Frustrating spins 1/2 on an 8-site fragment of the face-centred cubic lattice

All 8 sites have spin s = 1/2. H = Σ J Sᵢ·Sⱼ over 15 bonds:
J = 2 on 1–2, 1–3, 2–4, 3–4, 4–6
J = −1 on 2–6, 5–6, 5–7, 5–8, 6–7, 6–8
J = x on 1–4, 2–5, 3–6, 7–8
As x rises from 0, bound the first point x* at which the ground state's total spin changes.

Bounds are rounded outwards (lower ones down, upper ones up), and the intercepts and slopes of the states' lines are rounded up. Percentages come from the printed bounds.

Write H = A + xB. For x ≤ 0, Lieb–Mattis applies to the sublattices {1,4} and {2,3,5,6,7,8}, of spins 2×1/2 = 1 and 6×1/2 = 3, so S = 2. Let E be the lowest energy with S = 2, and F that of the other 4 sectors. Certified diagonalization (<0.1 s) gives, at x = 0:
S | multiplets | energy ≥ | slope ⟨B⟩ ≤
0 | 14 | −4.154 | −0.746
1 | 28 | −4.812 | −0.178
2 | 20 | −5.736 | 0.808
3 | 7 | −3.411 | 0.828
4 | 1 | 0.999 | 1.001

Split B into solvable pieces:
  S₁·S₄ ≥ −(1/2)×(1/2 + 1) = −0.75
  S₂·S₅ ≥ −(1/2)×(1/2 + 1) = −0.75
  S₃·S₆ ≥ −(1/2)×(1/2 + 1) = −0.75
  S₇·S₈ ≥ −(1/2)×(1/2 + 1) = −0.75
So B ≥ −0.75 − 0.75 − 0.75 − 0.75 = −3. By Weyl, F ≥ −4.812 − 3x while E's state at x = 0 gives E ≤ −5.735 + 0.808x, so x* ≥ 0.923/3.808 ≥ 0.242.

E and F are concave, so they lie above their chords and below their states' lines ⟨A⟩ + x⟨B⟩. The spin holds while one of E's lines is under F's chords, and has changed once one of F's lines is under E's chords. A coarse scan first finds the spin changed at x = 1, so start there.
x = 1: E ≥ −5.014 with line −5.616 + 0.604x, and F ≥ −5.075 (S = 1) with line −4.69 − 0.384x.
  −5.616 + 0.604x minus F's chord is −0.804 at 0 and 0.063 at 1, so x* ≥ 1×0.804/0.867 ≥ 0.927.
  −4.69 − 0.384x minus E's chord is 1.046 at 0 and −0.06 at 1, so x* ≤ 1×1.046/1.106 ≤ 0.946.
x = 0.94: E ≥ −5.0502 with line −5.6347 + 0.622x, and F ≥ −5.0518 (S = 1) with line −4.7092 − 0.3642x.
  −5.6347 + 0.622x minus F's chord is −0.8227 at 0 and 0.00178 at 0.94, so x* ≥ 0.94×0.8227/0.82448 ≥ 0.9379.
  −4.7092 − 0.3642x minus E's chord is 1.0268 at 0 and −0.001348 at 0.94, so x* ≤ 0.94×1.0268/1.028148 ≤ 0.9388.

So 0.9379 ≤ x* ≤ 0.9388. The width is 0.096% of the lower end, and Weyl's bound reached 26% of that end. To first order in x, S = 1 would cross at (−4.812 + 5.736)/(0.808 + 0.178) ≈ 0.937. Classical spins start to cant near 0.809. Further diagonalization finds a ground state with S = 1 at x = 0.941 and 1; S = 0 at x = 1.5, 2, 3, 5 and 10.